Casimir bounds for a Heisenberg magnet on a tree of seven sites

Site i has spin sᵢ and spin vector Sᵢ (ħ = 1). Enclose the lowest eigenvalue E₀ of
  (a) H = 4S₁·S₂ + S₂·S₃ + S₃·S₄ + S₃·S₅ + 4S₄·S₆ + 4S₅·S₇, with spin 3/2 on sites 1, 6 and 7; 2 on sites 2, 4 and 5; 1 on site 3
  (b) H = 5S₁·S₂ + 3S₂·S₃ + 3S₃·S₄ + 3S₃·S₅ + 5S₄·S₆ + 5S₅·S₇, with all spins 1
  (c) H = S₁·S₂ + S₂·S₃ + S₃·S₄ + S₃·S₅ + S₄·S₆ + S₅·S₇, with spin 3/2 on sites 1, 2, 4, 5, 6 and 7; 1/2 on site 3
  (d) H = 5S₁·S₂ + S₂·S₃ + S₃·S₄ + S₃·S₅ + 5S₄·S₆ + 5S₅·S₇, with all spins 1

(a) Giving each term its own lowest eigenvalue, E₀ ≥ −63. Larger blocks can do better, and the addition of angular momenta solves some of them.

If the spins of two groups of sites add up to p ≥ q, the scalar product of their spin vectors is at least −q(p + 1). Allowing stars (a site with some of its neighbours), write H as the sum of the left sides in
  4S₁·S₂ ≥ −4·(3/2)·3 = −18
  4S₄·S₆ ≥ −18
  4S₅·S₇ ≥ −18
  S₃·(S₂ + S₄ + S₅) ≥ −1·7 = −7
So E₀ ≥ −61.

For an upper bound, take the state with
  S₁ and S₂ coupled to spin 1/2 up, with scalar product −9/2 and ⟨S₁ᶻ⟩ = −1/2, ⟨S₂ᶻ⟩ = 1
  S₆ and S₄ coupled to spin 1/2 up, with scalar product −9/2 and ⟨S₄ᶻ⟩ = 1, ⟨S₆ᶻ⟩ = −1/2
  S₇ and S₅ coupled to spin 1/2 up, with scalar product −9/2 and ⟨S₅ᶻ⟩ = 1, ⟨S₇ᶻ⟩ = −1/2
  S₃ᶻ = −1
The moments follow from a rule: if spins p and q are coupled to total spin S with Sᶻ = S, the first has the mean z component [S(S+1) + p(p+1) − q(q+1)]/(2S + 2). A bond between separate factors of the state gives ⟨Sᵢᶻ⟩⟨Sⱼᶻ⟩. This gives ⟨H⟩ = 4·(−9/2) − 1 − 1 − 1 + 4·(−9/2) + 4·(−9/2) = −57.

Hence −61 ≤ E₀ ≤ −57, a gap of 7.0% of the trial energy's depth below the spectrum's mean (at 0). Numerically (uncertified) E₀ ≈ −59.4115, so the upper bound has 60% of the slack.

(b) Term by term, E₀ ≥ −48.

Allowing stars, write H as the sum of the left sides in
  2S₁·S₂ ≥ −2·1·2 = −4
  2S₄·S₆ ≥ −4
  2S₅·S₇ ≥ −4
  3S₂·(S₁ + S₃) ≥ −3·1·3 = −9
  3S₄·(S₃ + S₆) ≥ −9
  3S₅·(S₃ + S₇) ≥ −9
The shared terms add up: 2 + 3 = 5 for S₁·S₂, S₄·S₆, S₅·S₇. So E₀ ≥ −39.

For an upper bound, take the state with
  S₃ + S₇ (spin 2) and S₅ coupled to spin 1 up, with scalar product −3 and ⟨S₃ᶻ⟩ = ⟨S₇ᶻ⟩ = 3/4, ⟨S₅ᶻ⟩ = −1/2
  the singlets S₁·S₂ = S₄·S₆ = −2
In a group of sites at its largest spin p, Sᵢ acts as sᵢ/p times the group's spin, and an inner bond gives sᵢsⱼ. This gives ⟨H⟩ = 5·(−2) + 3·(−3/2) + 5·(−2) + 5·(−3/2) = −32.

Hence −39 ≤ E₀ ≤ −32, a gap of 22% of the trial energy's depth below the spectrum's mean (at 0). Numerically E₀ ≈ −35.8947, so the upper bound has 56% of the slack.

(c) Term by term, E₀ ≥ −15.

Allowing stars, write H as the sum of the left sides in
  S₂·(S₁ + S₃) ≥ −(3/2)·3 = −9/2
  S₄·(S₃ + S₆) ≥ −9/2
  S₅·(S₃ + S₇) ≥ −9/2
So E₀ ≥ −27/2 = −13.5.

For an upper bound, take the state with
  S₃ + S₆ (spin 2) and S₄ coupled to spin 1/2 up, with scalar product −9/2 and ⟨S₃ᶻ⟩ = 1/4, ⟨S₄ᶻ⟩ = −1/2, ⟨S₆ᶻ⟩ = 3/4
  the singlets S₁·S₂ = S₅·S₇ = −15/4
This gives ⟨H⟩ = −15/4 − 9/8 − 27/8 − 15/4 = −12.

Hence −13.5 ≤ E₀ ≤ −12, a gap of 13% of the trial energy's depth below the spectrum's mean (at 0). Numerically E₀ ≈ −12.8834, so the upper bound has 59% of the slack.

(d) Term by term, E₀ ≥ −36.

Allowing stars, write H as the sum of the left sides in
  4S₁·S₂ ≥ −4·1·2 = −8
  4S₄·S₆ ≥ −8
  4S₅·S₇ ≥ −8
  S₂·(S₁ + S₃) ≥ −1·3 = −3
  S₄·(S₃ + S₆) ≥ −3
  S₅·(S₃ + S₇) ≥ −3
Here 4 + 1 = 5 for S₁·S₂, S₄·S₆, S₅·S₇. So E₀ ≥ −33.

For an upper bound, take the state with
  the singlets S₁·S₂ = S₄·S₆ = S₅·S₇ = −2
  S₃ᶻ = 1
This gives ⟨H⟩ = 5·(−2) + 5·(−2) + 5·(−2) = −30.

Hence −33 ≤ E₀ ≤ −30, a gap of 10% of the trial energy's depth below the spectrum's mean (at 0). Numerically E₀ ≈ −30.8196, so the lower bound has 73% of the slack.